Four electrons in a triple well, in one dimension

Four electrons (ħ = m = 1) move in the continuum on the whole line, in the potential v(x) = −4.5 exp(−(x + 3)²) − 4.5 exp(−x²) − 4 exp(−(x − 3)²). They have the softened Coulomb repulsion w(r) = 2/√(r² + 1). E is the lowest singlet, and E′ the lowest triplet.

Bounds, including those on v and orbital energies, are rounded outwards (lower ones down, upper ones up). Gaps come from the printed numbers.

Cutting the line at ±8 with Neumann conditions can only lower E, and v ≥ −0.001 outside. With one, two, three or four electrons out there, their repulsion dropped and the rest bounded as below, the energy is at least −7.550 − 0.001 = −7.551, −5.761 − 2 × 0.001 = −5.763, −3.228 − 3 × 0.001 = −3.231 or −4 × 0.001 = −0.004. So a lower bound for |x| < 8 holds on the whole line, up to −7.551.

Inside the cuts, orbitals 1 to 6 have energies of at least −3.228, −3.178, −2.784, −1.293, −0.976, −0.643. Dropping w gives E ≥ −2 × 3.228 − 2 × 3.178 = −12.812.

A preliminary trial state gives E ≤ −8.03. Bazley's inequality w ≥ P[P(w + c)⁻¹P]⁻¹P − c holds for any projection P and shift c > 0. If P keeps the orbital products with energy under the cutoff −8.03 + 6c, all others stay at or above −8.03, and a finite matrix gives the bound. Projected singly, the pairs in the orbitals (1,1,2,2), even or odd under exchange, would trade means for harmonic means:
pair | number | ⟨w⟩ | 1/⟨1/(w + 0.05)⟩ − 0.05
(1,1) even | 1 | 1.216 | 0.953
(1,2) odd | 3 | 1.176 − 0.515 ≈ 0.661 | 0.632
(1,2) even | 1 | 1.176 + 0.515 ≈ 1.691 | 1.583
(2,2) even | 1 | 1.214 | 0.934
First order is about −12.812 + 1.216 + 3 × 0.661 + 1.691 + 1.214 ≈ −6.708. The cutoff −7.73 keeps 112 singlets and gives −8.061. The best trial state's main configurations in the first eight orbitals have these uncertified weights.
orbitals | energy | in that matrix's lowest state | in the best trial state
(1,2,2,3) | −3.228 − 2 × 3.178 − 2.784 = −12.368 | 0.4951 | 0.4935
(1,1,2,3) | −2 × 3.228 − 3.178 − 2.784 = −12.418 | 0.4707 | 0.4711
(1,1,2,2) | −2 × 3.228 − 2 × 3.178 = −12.812 | 0.0131 | 0.0132
(1,2,3,5) | −3.228 − 3.178 − 2.784 − 0.976 = −10.166 | 0.0028 | 0.0027
(1,2,3,4) | −3.228 − 3.178 − 2.784 − 1.293 = −10.483 | 0.0027 | 0.0026
(1,2,2,5) | −3.228 − 2 × 3.178 − 0.976 = −10.560 | 0.0019 | 0.0019
(1,1,2,6) | −2 × 3.228 − 3.178 − 0.643 = −10.277 | 0.0015 | 0.0015
all others | – | 0.0122 | 0.0135

Rayleigh–Ritz with walls at ±8 gives upper bounds, and gaps are relative to w's effect, 4.77.
c | cutoff | Neumann states | lower | upper | gap | time
0.05 | −7.73 | 112 | −8.061 | −8.043 | 0.38% | 0.15 s
0.3 | −6.23 | 287 | −8.0524 | −8.0459 | 0.14% | 0.29 s
0.7 | −3.83 | 913 | −8.0487 | −8.0469 | 0.038% | 1.0 s
So −8.0487 ≤ E ≤ −8.0469. Removing electrons in turn (the least spin is lowest, by Lieb–Mattis) leaves three electrons in [−7.54937, −7.54934], costing 0.49753 to 0.49936, then two electrons in [−5.76037, −5.76036], costing 1.78897 to 1.78901, then one electron in [−3.22740, −3.22739], costing 2.53296 to 2.53298.

The same method encloses the other state.
state | bound without w (inside the cuts) | main orbitals and weight | lower | upper | minus E
lowest triplet | −12.418 | (1,2,2,3), 50% | −8.0461 | −8.0443 | [0.0008, 0.0044]

Other repulsions give:
w | E | E′ − E (≥ 0 by Lieb–Mattis)
0.2/√(r² + 1) | [−12.20226, −12.20208] | [0.23863, 0.23891]
0.5/√(r² + 1) | [−11.33190, −11.33144] | [0.03219, 0.03303]
1/√(r² + 1) | [−10.2131, −10.2112] | [0.0037, 0.0074]
3/√(r² + 1) | [−6.75, −5.91] | [0, 0.84]